Band bottom of a centred rectangular array of quantum dots with plane group cm

A particle in the infinite continuum has H = −∇²/(4π²) + V. The cell is spanned by perpendicular vectors of lengths 1 and 1.5, with the extra translation (1/2, 1/2). With centres in fractional coordinates, V = −4 in a disc of radius 0.27 centred at (0, 0.6); V = −2 in a disc of radius 0.2 centred at (0, 0); and V = 0 elsewhere. Bound its least energy E₀.

Bounds are rounded outwards (lower ones down, upper ones up), and each term in a sum's upper bound is rounded up. Percentage widths come from the printed numbers.

The discs fill f = 2×π×0.27²/1.5 ≈ 0.3054 and 2×π×0.2²/1.5 ≈ 0.1676 of the cell. So ⟨V⟩ ≈ −1.557, its variance is σ² ≈ 3.133, and −4 ≤ E₀ ≤ −1.55. Wave vectors are listed in the reciprocal basis, so exp(2πi G·r) is periodic for integers G = (h, j) with h + j even, and |G|² = h² + (4/9)j². The ground state is periodic, and every wave but the constant has kinetic energy t = |G|² ≥ 13/9. Temple's bound fails, since 13/9 − 4 doesn't exceed ⟨V⟩. Capping all those t at 13/9 lowers H to 13/9 + V minus 13/9 times the projector on the constant. So E is a lower bound if 13/9 + V − E is positive, with harmonic mean at least 13/9. At E = −3.16 that mean is 1/(0.3054/(13/9 − 0.84) + 0.1676/(13/9 + 1.16) + 0.527/(13/9 + 3.16)) ≈ 1.462.

The Fourier coefficients are V(G) = Σ V f F S, where F = 2J₁(x)/x at x = 2π|G| × radius, and S is the mean of exp(−2πi G·r) over the centres. Let w sum |V(G)|² over a set of equivalent G, so that by Parseval the w total σ². Off the constant, H ≥ t − 4, so by the Schur complement any E below −23/9 with Σ w/(t − 4 − E) ≤ ⟨V⟩ − E is a lower bound. Try E = −3.52, with F and w calculated from unrounded values:

G | count | t | x | F | S | w | w/(t − 0.48) ≤
(1, 1) | 4 | 13/9 | 2.04, 1.51 | 0.563, 0.741 | −0.809 + 0.588i, 1 | 1.033 | 1.072
(0, 2) | 2 | 16/9 | 2.26, 1.68 | 0.483, 0.688 | 0.309 − 0.951i, 1 | 0.9709 | 0.749
(2, 0) | 2 | 4 | 3.39, 2.51 | 0.107, 0.393 | 1, 1 | 0.138 | 0.040
(1, 3) | 4 | 5 | 3.79, 2.81 | 0.008, 0.289 | 0.309 + 0.951i, 1 | 0.0404 | 0.009
(2, 2) | 4 | 52/9 | 4.08, 3.02 | −0.047, 0.219 | 0.309 − 0.951i, 1 | 0.0243 | 0.005
(0, 4) | 2 | 64/9 | 4.52, 3.35 | −0.105, 0.119 | −0.809 − 0.588i, 1 | 0.0526 | 0.008
(3, 1) | 4 | 85/9 | 5.21, 3.86 | −0.132, −0.006 | −0.809 + 0.588i, 1 | 0.102 | 0.012
(2, 4) | 4 | 100/9 | 5.65, 4.19 | −0.116, −0.064 | −0.809 − 0.588i, 1 | 0.0629 | 0.006

The remaining 0.709, or 23% of σ², has t ≥ 109/9 and adds at most 0.061. The total, 1.962, is under ⟨V⟩ − E ≥ 1.963, so E₀ ≥ −3.52, which is worse than −3.16.

Now keep all waves below t = Λ, and write [g] for a function's matrix in them. Schur's bound subtracts ([V²] − [V]²)/(Λ − 4 − E) from [V]. Capping the kinetic energy at Λ replaces [V] by [1/(Λ + V − E)]⁻¹ − Λ + E, since a positive g is at least [1/g]⁻¹. Either way, E is a lower bound if t plus that matrix has no eigenvalue below E.

waves | Λ | Ritz (upper) | Schur | capped | width/(⟨V⟩ − E₀) | time
1 | 13/9 | −1.55 | −3.90 | −3.16 | 123% | 3 ms
7 | 4 | −2.74 | −3.17 | −2.96 | 17% | 3 ms
23 | 100/9 | −2.842 | −2.898 | −2.886 | 3.4% | 5 ms
69 | 277/9 | −2.8597 | −2.8688 | −2.8681 | 0.64% | 14 ms
201 | 85 | −2.8621 | −2.8640 | −2.8639 | 0.14% | 0.1 s
597 | 256 | −2.86260 | −2.86296 | −2.86295 | 0.027% | 2.0 s

So −2.86295 ≤ E₀ ≤ −2.86260. From 69 waves on, the width falls about as Λ^−1.5. The Ritz state has kinetic energy 0.77, and 90% and 1.4% of its weight in the two sets of discs, which fill 31% and 17%.

Second-order perturbation theory has Σw/t ≈ 0.715 + 0.546 + 0.035 + 0.008 + 0.004 + 0.007 + 0.011 + 0.006, plus at most 0.059. Its energy, in [−2.95, −2.88], is provably too low.

At other strengths:

V scaled by | ⟨V⟩ | capped, one wave | E₀ from 201 waves
−1 | 1.56 | 0.52 | [0.770, 0.772]
0.25 | −0.39 | −0.54 | [−0.484, −0.483]
1 | −1.56 | −3.16 | [−2.8639, −2.8621]
4 | −6.23 | −15.04 | [−14.488, −14.478]